Temple's inequality for a Morse-like well

(a) A particle on the line has H = −d²/dx² + V with V = (1/4)e^(−3x) − 2e^(−x) (ħ²/2m = 1). E₀ is its lowest energy. Enclose E₀ from the mean and variance of H in simple states, with a proved bound on the next level.
(b) As in (a), with V = (1/4)e^(−3x) − 6e^(−x).

Bounds are rounded outwards (lower ones down, upper ones up), ρ is rounded down, and energy variances are rounded up. Gaps and percentages come from the rounded numbers as printed.

(a) Put y = e^(−x) > 0, so that y′ = −y and V = y³/4 − 2y.

Let E₁ be the bottom of the rest of the spectrum. The Morse potential V₀ = y² − 3y has levels eₙ = −(1 − n)² for n < 1, and a continuum from 0. Since
  V − V₀ = y³/4 − y² + y = (1/4)y(y − 2)² ≥ 0
min–max gives E₁ ≥ 0.

If E₁ ≥ ρ, then (H − E₀)(H − ρ) ≥ 0, so a state of mean energy η < ρ and variance σ² gives Temple's bounds η − σ²/(ρ − η) ≤ E₀ ≤ η. Take ρ = 0.

For ψ = φ = y^(5/4) e^(−5y/4), (H + 25/16)ψ = (y³/4 − 25y²/16 + 19y/8)φ. Averaging over the normalized φ², ⟨yⁿ⁺¹⟩/⟨yⁿ⟩ = (2n + 5)/5, so ⟨y⟩ = 1, ⟨y²⟩ = 7/5, ⟨y³⟩ = 63/25, ⟨y⁴⟩ = 693/125, ⟨y⁵⟩ = 9009/625 and ⟨y⁶⟩ = 27027/625. Then
  (ψ, (H + 25/16)ψ) = ⟨y³/4 − 25y²/16 + 19y/8⟩ = 63/100 − 35/16 + 19/8 = 327/400
  ‖(H + 25/16)ψ‖² = ⟨y⁶/16 − 25y⁵/32 + 929y⁴/256 − 475y³/64 + 361y²/64⟩ = 27027/10000 − 9009/800 + 643797/32000 − 1197/64 + 2527/320 = 120617/160000
so η = −25/16 + 327/400 = −149/200 and σ² = 120617/160000 − (327/400)² < 0.0856. Thus E₀ ≥ −149/200 − 0.0856/(149/200) = −1025/1192 > −0.860.

So −0.860 ≤ E₀ ≤ −0.745, a gap of 15% of the binding energy. Numerically (uncertified) E₀ ≈ −0.7642. On the same scale the lower bound misses it by 13%, and the upper by 2.5%. By Eckart's inequality this state has a squared overlap of at least (ρ − η)/(ρ − E₀) ≥ (149/200)/(0.86) ≥ 0.86 with the true one.

(b) Put y = e^(−x) > 0, so that y′ = −y and V = y³/4 − 6y.

The Morse potential V₀ = 36y²/25 − 198y/25 has levels eₙ = −(14/5 − n)² for n < 14/5, and a continuum from 0. Since
  V − V₀ + 1/2 = y³/4 − 36y²/25 + 48y/25 + 1/2 = (y − 3)²(y/4 + 1/18) + y²/225 + y/300 ≥ 0
min–max gives E₁ ≥ −81/25 − 1/2 = −187/50.

Take ρ = −15/4.

For ψ = φ = y^(7/2) e^(−3y/2), (H + 49/4)ψ = (y³/4 − 9y²/4 + 6y)φ. Averaging over the normalized φ², ⟨yⁿ⁺¹⟩/⟨yⁿ⟩ = (n + 7)/3, so ⟨y⟩ = 7/3, ⟨y²⟩ = 56/9, ⟨y³⟩ = 56/3, ⟨y⁴⟩ = 560/9, ⟨y⁵⟩ = 6160/27 and ⟨y⁶⟩ = 24640/27. Then
  (ψ, (H + 49/4)ψ) = ⟨y³/4 − 9y²/4 + 6y⟩ = 14/3 − 14 + 14 = 14/3
  ‖(H + 49/4)ψ‖² = ⟨y⁶/16 − 9y⁵/8 + 129y⁴/16 − 27y³ + 36y²⟩ = 1540/27 − 770/3 + 1505/3 − 504 + 224 = 595/27
so η = −49/4 + 14/3 = −91/12 and σ² = 595/27 − (14/3)² = 7/27. Thus E₀ ≥ −91/12 − (7/27)/(−15/4 + 91/12) = −6335/828 > −7.651.

So −7.651 ≤ E₀ ≤ −7.583, a gap of 1.8% of the zero-point energy (3.72). Numerically (uncertified) E₀ ≈ −7.5968. On the same scale the lower bound misses it by 1.5%, and the upper by 0.37%. By Eckart's inequality this state has a squared overlap of at least (ρ − η)/(ρ − E₀) ≥ (23/6)/(−15/4 + 7.651) ≥ 0.982 with the true one.